A wire network of four cells at flux 1/6 per square

1 1 1 ·
1 2 3 4

Equal digits mark the unit squares of one cell, and thin wires follow the cells' outlines. With f = 1/6 flux quanta per square, bound the lowest eigenvalue λ of (−i d/ds − a)², where a is the vector potential along a wire and junctions are Kirchhoff. In a superconductor, λ sets the Little–Parks shift of Tc.

Bounds are rounded outwards (lower ones down, upper ones up). Percentages come from the printed bounds.

From the picture's lower left corner, the junctions are at A(2, 1), B(3, 1), C(1, 0), D(2, 0), E(3, 0). A ring of length P whose flux is δ from an integer costs at least (2πδ/P)². Share out each wire's kinetic energy among rings:

cells enclosed | wires | P | flux | level | share | share×level ≥
1 | AB AC BC | 10 | 2/3 | π²/225 | 2/3 | 0.0292
2 | AC AD CD | 4 | 1/6 | π²/144 | 1/6 | 0.0114
4 | BE BE′ | 4 | 1/6 | π²/144 | 1/6 | 0.0114
2, 3 | AB AC BE CD DE | 6 | 1/3 | π²/81 | 1/6 | 0.0203
3, 4 | AB AD BE′ DE | 6 | 1/3 | π²/81 | 1/6 | 0.0203
1, 2, 3, 4 | BC BE′ CD DE | 12 | 7/6 | π²/1296 | 1/3 | 0.0025

No wire's shares may exceed 1 in all, and each wire collects share×level from every ring through it. The phase θ is for later.

wire | cells beside it | ℓ | θ = 2πf∫x dy | share used | cost per probability
AB | 1, 3 | 1 | 0 | 1 | 0.0292 + 0.0203 + 0.0203 = 0.0698
AC | 1, 2 | 2 | −π/3 | 1 | 0.0292 + 0.0114 + 0.0203 = 0.0609
AD | 2, 3 | 1 | −2π/3 | 1/3 | 0.0114 + 0.0203 = 0.0317
BC | 1 | 7 | π | 1 | 0.0292 + 0.0025 = 0.0317
BE | 3, 4 | 1 | −π | 1/3 | 0.0114 + 0.0203 = 0.0317
BE′ | 4 | 3 | −4π/3 | 2/3 | 0.0114 + 0.0203 + 0.0025 = 0.0342
CD | 2 | 1 | 0 | 2/3 | 0.0114 + 0.0203 + 0.0025 = 0.0342
DE | 3 | 1 | 0 | 2/3 | 0.0203 + 0.0203 + 0.0025 = 0.0431

The cheapest wire bounds the whole, so λ ≥ 0.0317, set by AD, BC and BE. From above, London's trial state has constant modulus. If its phase winds (1, 0, 0, 0) times around the cells, its loop currents 2πj obey Kirchhoff's equations, with lengths as resistances and winding − flux as the source:

10j₁ − 2j₂ − j₃ = 1 − 2/3
−2j₁ + 4j₂ − j₃ = −1/6
−j₁ − j₂ + 4j₃ − j₄ = −1/6
−j₃ + 4j₄ = −1/6

Thus j = (8, −23, −30, −27)/468, and Σj×(right side) = 4/117. Times 4π², over the total length 17, this gives λ ≤ 0.07940. The windings (0, 0, 0, 0) give the next-lowest value, 0.2779.

Solving on each wire gives an exact count. The levels below k² number Σ⌊kℓ/π⌋ plus the negative pivots of the Hermitian matrix with diagonal Σ cot kℓ and off-diagonals −Σexp(iθ)/sin kℓ.

Here every kℓ is below π, so only the pivots count.

k | pivots, A to E | count
0.26 | 9.26, 6.64, 4.68, 4.73, 0.0044 | 0
0.2601 | 9.26, 6.64, 4.67, 4.72, −0.00073 | 1

The count gives 0.067600 ≤ λ ≤ 0.067653. The rings reach 47% of that upper bound, and London's exceeds it by 17%.

The three methods at this and other fields:

flux f | rings' bound, best shares | λ | London's bound | windings
1/20 | 0.0133 | 0.0245 to 0.0246 | 0.0251 | (0, 0, 0, 0)
1/10 | 0.0417 | 0.0795 to 0.0796 | 0.0921 | (1, 0, 0, 0)
1/6 | 0.0329 | 0.067600 to 0.067653 | 0.0794 | (1, 0, 0, 0)
1/5 | 0.0368 | 0.0796 to 0.0797 | 0.107 | (1, 0, 0, 0)
3/10 | 0.0844 | 0.121 to 0.122 | 0.297 | (2, 0, 0, 0)
2/5 | 0.0631 | 0.132 to 0.133 | 0.331 | (2, 0, 1, 0)
1/2 | 0.0878 | 0.122 to 0.123 | 0.338 | (2, 0, 1, 0)